Random springs in a harmonic square bilayer: the zero-point energy

Atoms of mass 1 on the infinite square bilayer (one layer directly above the other) have one displacement x each. A site has 4 in-plane bonds and 1 interlayer bond. A bond costs ½K(x_i − x_j)², with K = 1 (in-plane) and 1 (interlayer). Independently, with probability 1/3, each interlayer bond has its stiffness multiplied by 3.
Bound the quantum ground-state energy per atom, e, with ħ = 1.

Bounds and ranges, including those in percent, are rounded outwards (lower ends down, upper ends up). Gaps and other percentages come from the printed bounds.

Let ξ = 1 or 3 be the factor on an interlayer bond's stiffness, so that ξ_k = ⟨ξᵏ⟩ = 5/3, 11/3, 29/3, 83/3. With D the force-constant matrix in mass-weighted coordinates, e = ½ tr √D per atom. This is 1.082092 to 1.082114 if every ξ = 1, and 1.265516 to 1.265552 if every ξ = 3. It is jointly concave in the ξ's and, as a trace norm, jointly convex in their square roots. By Jensen's inequality, the uniform crystal with ξ = 5/3 gives e ≤ 1.1494, and that with ξ = 1.547 ≤ ⟨√ξ⟩² gives e ≥ 1.1378. Raising one ξ lowers D^(−1/2), and with it the slope of e in any other, so e is also concave in the probability. Two pure domains thus give e ≥ 2/3 × 1.082092 + 1/3 × 1.265516 ≥ 1.1432.

At most μ₀ = 1 mode per atom can have ω > 0. The moments μ_k = tr Dᵏ per atom are sums over closed walks on the springs. Staying on one has the weight K(1/m_i + 1/m_j), and stepping to another at the same atom ±K/m. Using one interlayer bond j times brings a factor ξ_j:
μ₁ = 4 + ξ₁ = 17/3
μ₂ = 20 + 8ξ₁ + 2ξ₂ = 122/3
μ₃ = 112 + 60ξ₁ + 24ξ₂ + 4ξ₃ = 1016/3
μ₄ = 676 + 448ξ₁ + 224ξ₂ + 16ξ₁² + 64ξ₃ + 8ξ₄ = 28156/9

Now 2e sums ω over the modes, and μ_k sums ω²ᵏ. By Hölder's inequality, e ≤ ½√(μ₀μ₁) ≤ 1.1903 and e ≥ ½√(μ₁³/μ₂) ≥ 1.0576. Polynomials that are nonnegative for ω ≥ 0 and have no odd power beyond ω, summed over the modes, do better:
(ω − 2)²(ω − 3)²(ω² + 10ω + 31) = ω⁶ − 32ω⁴ + 583ω² − 1500ω + 1116 ≥ 0, so 3000e ≤ 1116μ₀ + 583μ₁ − 32μ₂ + μ₃, or e ≤ 1.1524.
ω(ω − 2)²(ω − 3)²(31ω³ + 310ω² + 1111ω + 1500) = 31ω⁸ − 842ω⁶ + 8623ω⁴ − 50004ω² + 54000ω ≥ 0, so 108000e ≥ 50004μ₁ − 8623μ₂ + 842μ₃ − 31μ₄, or e ≥ 1.1191.

Such polynomials with n double roots need the moments up to μ_2n, and the best roots are Gauss nodes. The moments are exact, from an expansion in the fluctuations of ξ with the listed number of terms.
n | μ_2n/μ_(2n−1) | terms | e ≥ | e ≤ | gap/upper bound | seconds from n − 1 to n
2 | 9.24 | 36 | 1.1248 | 1.1519 | 2.4% | 0.002
3 | 10.4 | 128 | 1.1364 | 1.1464 | 0.87% | 0.003
4 | 11.1 | 404 | 1.1399 | 1.1449 | 0.44% | 0.005
5 | 11.4 | 1200 | 1.14156 | 1.14424 | 0.23% | 0.008
6 | 11.6 | 3440 | 1.14233 | 1.14397 | 0.14% | 0.02
8 | 11.9 | 26708 | 1.14299 | 1.14375 | 0.066% | 0.2
10 | 12.1 | 199324 | 1.14326 | 1.14366 | 0.035% | 1
12 | 12.3 | 1455666 | 1.143383 | 1.143622 | 0.021% | 13
13 | 12.3 | 3911580 | 1.143421 | 1.143611 | 0.017% | 42
In all, 1.143421 ≤ e ≤ 1.143611.

The random mixture lies 0.01% to 0.04% above two pure domains. At other probabilities, with n = 12 or the domains for the lower bound:
probability | μ₁ | μ₂ | e ≥ | e ≤ | excess over domains
0.1 | 5.2 | 33.2 | 1.100434 (domains) | 1.100632 | at most 0.018%
0.25 | 5.5 | 38 | 1.128054 | 1.128288 | 0.007% to 0.031%
0.5 | 6 | 46 | 1.173984 | 1.174230 | 0.01% to 0.04%
0.75 | 6.5 | 54 | 1.219742 | 1.219999 | 0.004% to 0.028%
0.9 | 6.8 | 58.8 | 1.247173 (domains) | 1.247381 | at most 0.017%